A ground-state bootstrap for the cluster–Ising chain in a field

Each site n ∈ ℤ has a spin ½, with Pauli matrices Xₙ, Yₙ, Zₙ, and

H = Σₙ [−XₙZₙ₊₁Xₙ₊₂ − XₙXₙ₊₁ − 0.25 Zₙ].

Without a trial state, bound ⟨Zₙ⟩ and the energy per site, e, in every translation-invariant ground state.

Bounds are rounded outwards (lower ones down, upper ones up). Widths and percentages come from the printed bounds.

A ground state is stationary and no local operator A can lower its energy, so ⟨[H, A]⟩ = 0 and ⟨A†[H, A]⟩ ≥ 0. Here

[H, Xₙ] = 2i(−0.25Yₙ − Xₙ₋₁YₙXₙ₊₁),
[H, Yₙ] = 2i(0.25Xₙ − Xₙ₋₁Zₙ − ZₙXₙ₊₁ − Xₙ₋₂Zₙ₋₁Zₙ + Xₙ₋₁XₙXₙ₊₁ − ZₙZₙ₊₁Xₙ₊₂),
[H, Zₙ] = 2i(Xₙ₋₁Yₙ + YₙXₙ₊₁ + Xₙ₋₂Zₙ₋₁Yₙ + YₙZₙ₊₁Xₙ₊₂).

A semidefinite program over locally translation-invariant density matrices on four spins gives only ⟨Zₙ⟩ ≥ −1. Each line adds one equation, or the real part of one inequality, rescaled and with its strings translated to the origin. It was picked for its gain and brevity, from up to 12 violated ones tried at that step. Its value at the previous optimum and the program's new bound follow. Any last steps that gained almost nothing are left out.
- A = Y₁ + 2iX₁Z₂ + 2iZ₁X₂: ⟨13Z₁ + 72X₁X₂ − 16Y₁Y₂ − 32Z₁Z₂ − 16X₁X₃ + 44X₁Z₂X₃ − 16X₁Z₂X₄⟩ ≥ 16 (was −45.00), and now ⟨Zₙ⟩ ≥ −0.763.
- A = X₁Y₂: ⟨4Z₁ − 5X₁X₂ + Y₁Y₂ + 4X₁Z₂X₃ + 4X₁Z₂Z₃X₄⟩ = 0 (was −0.98), and now ⟨Zₙ⟩ ≥ −0.755.
- A = X₁Z₂ + Z₁X₂: ⟨Z₁ + 8X₁X₂ − 4Z₁Z₂ + 4X₁Z₂X₃⟩ ≥ 0 (was −0.39), and now ⟨Zₙ⟩ ≥ −0.734.

Starting afresh from ⟨Zₙ⟩ ≤ 1:
- A = Y₂ + 2iX₁Z₂ + iZ₁X₂: ⟨Z₁ + 6X₁X₂ − Y₁Y₂ − 2Z₁Z₂ − 2X₁X₃ + 4X₁Z₂X₃ − 2X₁Z₃X₄⟩ ≥ 2 (was −1.00), and now ⟨Zₙ⟩ ≤ 0.843.
- A = X₁Y₂: ⟨4Z₁ − 5X₁X₂ + Y₁Y₂ + 4X₁Z₂X₃ + 4X₁Z₂Z₃X₄⟩ = 0 (was 0.43), and now ⟨Zₙ⟩ ≤ 0.842.
- A = 2X₂ + 2X₁Z₂ + Z₁X₂: ⟨7Z₁ − 20X₁X₂ + 4Y₁Y₂ + 12Z₁Z₂ − 20X₁Z₂X₃ + 16X₁Z₂Z₃X₄⟩ ≤ 0 (was 1.00), and now ⟨Zₙ⟩ ≤ 0.837.

Starting afresh from e ≤ 1.385:
- A = X₂ + 2iY₂ − 2X₁Z₂: ⟨17Z₁ + 74X₁X₂ + 2Y₁Y₂ − 48X₁X₃ + 76X₁Z₂X₃ − 32X₁Z₃X₄ + 8X₁Z₂Z₃X₄⟩ ≥ 36 (was −145.25), and now e ≤ 0.202.
- A = Y₁Z₂ + Z₁Y₂: ⟨Z₁ + 8X₁X₂ + 8X₁X₃ + 12X₁Z₂X₃ + 4X₁Z₂X₄ + 4X₁Z₃X₄⟩ ≥ 0 (was −11.08), and now e ≤ −0.084.
- A = 2Z₁ − 2iY₁X₂ + Y₁Y₂: ⟨9Z₁ + 33X₁X₂ − Y₁Y₂ − 2Z₁Z₂ − 16X₁X₃ − 8X₁X₂Z₃ + 32X₁Z₂X₃ − 16X₁Z₂X₄ − 8X₁Z₂X₃Z₄ − 4X₁Z₂Z₃X₄⟩ ≥ 18 (was −9.20), and now e ≤ −0.167.

The state may be averaged over complex conjugation and over the Pauli strings that commute with H, which settles many equations. With the remaining ones that fit the window (for single strings A within it), and the inequalities of all A on k adjacent spins, the bounds are as follows. Widths are those of e, relative to the estimate |e| ≈ 1.34827 from the trial state below.

spins | k | equations | ⟨Zₙ⟩ | e | width / |e| | time
3 | 1 | 0 | −0.971 to 1 | −1.417 to 0.219 | 121% | 0.06 s
4 | 2 | 2 | −0.707 to 0.813 | −1.385 to −0.267 | 83% | 0.08 s
5 | 3 | 14 | −0.010 to 0.360 | −1.369 to −1.221 | 11% | 0.5 s
6 | 3 | 68 | 0.047 to 0.357 | −1.361 to −1.249 | 8.3% | 10 s

A matrix-product state of bond dimension 16 has ⟨Zₙ⟩ = 0.3513 and proves e ≤ −1.34827. On six spins:

conditions | ⟨Zₙ⟩
equations only | −0.790 to 0.790
equations, k = 1 | −0.754 to 0.787
equations, k = 2 | −0.603 to 0.732
equations, k = 3 | 0.047 to 0.357
e ≤ −1.34827 only | 0.241 to 0.420
equations, k = 3, e ≤ −1.34827 | 0.301 to 0.357

The interval from commutators, of width 0.310, is 1.7 times wider than the one from the trial energy, of width 0.179. On six spins positivity alone gives e ≥ −1.361, and commutators add nothing to these digits. Without a trial state, the best bounds are 0.047 ≤ ⟨Zₙ⟩ ≤ 0.357 and −1.361 ≤ e ≤ −1.249. They come from the first table's row for six spins. The programs' certificates are not printed.